Bounds on the magnetization curve of the spin-1/2 Heisenberg antiferromagnet on the frustrated bilayer kagome lattice, J = (1/8, 1, 1/8)

Spins 1/2 sit on the infinite frustrated bilayer kagome lattice. Its 2D cell has six sites (A1 to A6), and A3(−1,1) is A3 shifted by (−1,1) cells. Each cell's 27 bonds form three symmetry classes:
class 1, J₁ = 1/8: A1–A3, A1–A3(−1,1), A1–A5, A1–A5(0,1), A2–A4, A2–A4(1,−1), A2–A6, A2–A6(1,0), A3–A5, A3–A5(1,0), A4–A6, A4–A6(0,1) (in a layer, making separate nets)
class 2, J₂ = 1: A1–A4, A2–A3, A5–A6 (rungs, making dimers)
class 3, J₃ = 1/8: A1–A2, A1–A2(−1,1), A1–A6, A1–A6(0,1), A2–A5, A2–A5(1,0), A3–A4, A3–A4(1,−1), A3–A6, A3–A6(1,0), A4–A5, A4–A5(0,1) (diagonals between the layers, making a connected net)
H = Σ J Sᵢ·Sⱼ − h Σ Sᶻᵢ counts each bond once, with ħ = 1. Bound the ground-state energy per site e at every h ≥ 0, and the field h* at which all spins become polarized.

Decimal bounds and ranges are rounded outwards (lower ends down, upper ends up). Gaps come from the rounded bounds.

Let c₁, c₂, c₃ be the mean of ⟨S·S⟩ over each class, and m that of ⟨Sᶻ⟩. Then e = (1/4)c₁ + (1/2)c₂ + (1/4)c₃ − hm. A piece with total spin T has Tᶻ ≤ T, so any rising line under its levels, plotted against T, is an operator inequality in Tᶻ. Averaged over the piece's symmetry copies, it holds for these means in any state. S₁, S₂, … are a piece's spins as listed, and a sum of spins shares its letter with its quantum number.

The bond A1–A3 has levels −3/4, 1/4 at T = 0, 1, so c₁ ≥ max[−3/4, 2m − 3/4].
The bond A1–A4 likewise gives c₂ ≥ max[−3/4, 2m − 3/4].
The bond A1–A2 likewise gives c₃ ≥ max[−3/4, 2m − 3/4].
(a) On the 5-site simplex {A1, A2, A4, A5, A6}, T = S₁+…+S₅ gives (the sum of all pairs' products among S₁, S₂, S₃, S₄, S₅) = (1/2)T(T+1) − 15/8. Its lowest level for each T is −3/2, 0, 5/2 at T = 1/2, 3/2, 5/2, and Tᶻ averages to 5m. So
  4c₁ + 2c₂ + 4c₃ ≥ max[−3/2, (15/2)m − 9/4, (25/2)m − 15/4].

Minimizing e under these, with c₁ ≤ 1/4, c₂ ≤ 1/4, c₃ ≤ 1/4 and |m| ≤ 1/2, gives a broken line:
h | optimal c₁, c₂, c₃ | optimal m | e ≥
0 to 3/4 | 1/4, −3/4, −1/4 | 0 | −3/8
3/4 to 39/32 | 1/4, −11/20, −7/20 | 1/10 | −3/10 − (1/10)h
39/32 to 49/32 | 9/40, −3/20, −3/20 | 3/10 | −9/160 − (3/10)h
above 49/32 | 1/4, 1/4, 1/4 | 1/2 | 1/4 − (1/2)h
As e is concave in h, and its slope is at least −1/2, only the corners need proof, each by a positive combination of the inequalities:
  h = 0: e = (3/8)c₂ + (1/8)(2c₁ + c₂ + 2c₃) ≥ −9/32 − 3/32 = −3/8
  h = 3/4: e = (3/8)(c₂ − 2m) + (1/8)(2c₁ + c₂ + 2c₃) ≥ −9/32 − 3/32 = −3/8
  h = 39/32: e = (3/8)(c₂ − 2m) + (1/32)(8c₁ + 4c₂ + 8c₃ − 15m) ≥ −9/32 − 9/64 = −27/64
  h = 49/32: e = (3/8)(c₂ − 2m) + (1/32)(8c₁ + 4c₂ + 8c₃ − 25m) ≥ −9/32 − 15/64 = −33/64

Trial states give upper bounds. In the cone state the spins have azimuth 0° at A1, 0° at A2, 180° at A3, 180° at A4, 0° at A5, 180° at A6 in every cell, and one polar angle θ. So e ≤ −(1/8) sin²θ + (1/4) cos²θ − (1/2)h cos θ, which is least at cos θ = (2/3)h, up to 1.
State 1 has each class-2 bond at its lowest level with T = Tᶻ = 0: c₁ = 0, c₂ = −3/4, c₃ = 0 and m = 0, so e ≤ −3/8.
State 2 has all spins up: c₁ = 1/4, c₂ = 1/4, c₃ = 1/4 and m = 1/2, so e ≤ 1/4 − (1/2)h.

The pieces are added one at a time below. Gaps are relative to 0.3750, the size of the trial energy at h = 0. The last column is what the inequalities allow once e is at most the trial energy, before that is rounded.
h | e ≥ from bonds | with (a) | e ≤ | gap | m over its saturated value
0 | −0.7500 | −0.3750 | −0.3750 (state 1) | 0% | ≤ 0.00
0.25 | −0.7500 | −0.3750 | −0.3750 (state 1) | 0% | ≤ 0.00
0.5 | −0.7500 | −0.3750 | −0.3750 (state 1) | 0% | ≤ 0.00
0.75 | −0.7500 | −0.3750 | −0.3750 (state 1) | 0% | ≤ 0.20
1 | −0.7500 | −0.4000 | −0.3750 (state 1) | 6.7% | ≤ 0.43
1.25 | −0.7500 | −0.4313 | −0.3854 (cone) | 12% | 0.04 to 0.93
1.5 | −0.7500 | −0.5063 | −0.5000 (state 2) | 1.7% | 0.55 to 1.00

For 0 < h < 3/4 the lower bound meets state 1, which proves a magnetization plateau at m = 0. Above h = 49/32 the lower bound equals the polarized state's energy, so h* ≤ 49/32. The cone is lower than that state up to h = 3/2. So 1.500 ≤ h* ≤ 1.532.